Rydberg blockade on a king's graph with vacancies (45 atoms), at detuning Δ = 6

45 atoms sit on a square grid of spacing 1 (dots are empty):
  1  2  3  4  .  5  6  7
  .  8  9 10 11  .  . 12
  . 13  .  . 14 15 16 17
  . 18  . 19  . 20  . 21
 22 23 24 25 26 27 28 29
  . 30 31 32 33  .  . 34
 35 36 37  . 38 39  . 40
 41 42 43  . 44 45  .  .
A radius of 1.6 blockades 99 pairs. No such pair may be doubly excited. In units of half the Rabi frequency, H = −Σ σˣᵢ − Δk on the allowed configurations, where k counts excited atoms and Δ = 6. Bound the lowest energy E₀.

Bounds, including those on Hψ/ψ, ⟨k⟩ and the cliques' levels, are rounded outwards (lower ones down, upper ones up). Widths come from the printed bounds.

Keeping the blockade only inside the cliques {1,2,8}, {3,4,9,10}, {5,11}, {6,7,12}, {13,18}, {14,15,20}, {16,17,21}, {19}, {22,23,30}, {24,25,31,32}, {26,27,33}, {28,29,34}, {35,36,41,42}, {37,43}, {38,39,44,45}, {40} enlarges the space, which can only lower the energy. Each clique is then a superatom whose drive grows as √size, with lowest level −(6 + √(36 + 4×4))/2 > −6.606, −(6 + √(36 + 4×3))/2 > −6.465, −(6 + √(36 + 4×2))/2 > −6.317 and −(6 + √(36 + 4×1))/2 > −6.163, so E₀ ≥ −4×6.606 − 7×6.465 − 3×6.317 − 2×6.163 = −102.956. Keeping it inside the larger parts {1…22} and {23…45}, with 11,628 and 7848 states, certified diagonalization gives E₀ ≥ −56.222 − 50.117 = −106.339.

Off-diagonal elements are ≤ 0, so E₀ ≥ min Hψ/ψ for any ψ > 0 (Barta). The N(k) configurations with k excitations leave at most F(k) atoms free to be excited. Take ψ = 1.9ᵏ. Then Hψ/ψ (last column) is lowest for an excited set that leaves the most free:
k | N | F | −k/1.9 − 6k − 1.9F ≥
0 | 1 | 45 | −85.5
1 | 45 | 43 | −88.23
2 | 891 | 40 | −89.06
3 | 10,261 | 38 | −91.78
4 | 76,559 | 35 | −92.61
5 | 390,278 | 33 | −95.34
6 | 1,397,515 | 30 | −96.16
7 | 3,561,552 | 27 | −96.99
8 | 6,481,655 | 24 | −97.82
9 | 8,389,304 | 21 | −98.64
10 | 7,639,698 | 18 | −99.47
11 | 4,805,981 | 15 | −100.29
12 | 2,029,214 | 12 | −101.12
13 | 549,097 | 10 | −103.85
14 | 87,942 | 7 | −104.67
15 | 7152 | 4 | −105.5
16 | 207 | 0 | −104.43
So this ψ gives E₀ ≥ −105.50. From above, ψ = 11.9ᵏ weights the rows by N×141.61ᵏ, mostly k = 14 (1.67%), k = 15 (19.27%) and k = 16 (78.98%). The unrounded weights give ⟨k⟩ ≥ 15.771, so E₀ ≤ −(6 + 2/11.9)⟨k⟩ ≤ −97.27.

Now let ψ be any function of k. Barta gives E₀ ≥ −104.76 if every ratio r(k) = ψ(k+1)/ψ(k) has F(k)r(k) ≤ 104.76 − 6k − k/r(k−1). Rounding each down:
  r(0) = 104.76/45 → 2.328
  r(1) = (104.76 − 6 − 1/2.328)/43 → 2.286
  r(2) = (104.76 − 12 − 2/2.286)/40 → 2.297
  r(3) = (104.76 − 18 − 3/2.297)/38 → 2.248
  then 2.256, 2.198, 2.201, 2.206, 2.213, 2.223, 2.236, 2.256, 2.286, 2.107, 2.016, 1.829
and finally 104.76 − 96 − 16/1.829 ≈ 0.012 ≥ 0. This is a tridiagonal eigenproblem with squared off-diagonals (k+1)F(k) = 45, 86, 120, 152, 175, 198, 210, 216, 216, 210, 198, 180, 156, 140, 105, 64. Rayleigh's upper bound replaces F(k) by its mean (k+1)N(k+1)/N(k), giving 45, 79.2, 104, 119, 127, 129, 125, 116, 105, 91.1, 76.1, 60.8, 45.7, 31.4, 18.3, 7.41.

Barta's and Rayleigh's bounds, each optimized separately, with parameters counted after symmetry and widths relative to the 1.29 that driving provably gains below −96:
  ψ(k), from the two tridiagonal eigenvalues (16 parameters): [−104.76, −97.29], 579%
The cliques do better from below, and narrow that to [−102.956, −97.29], 439%.

Elsewhere ψ(k) gives [−9.95, −8.94] at Δ = −4, [−27.70, −21.05] at Δ = 0, [−48.46, −37.67] at Δ = 2 and [−323.12, −320.37] at Δ = 20. For large Δ the ends approach −16Δ − 64/Δ and −16Δ − 7.41/Δ.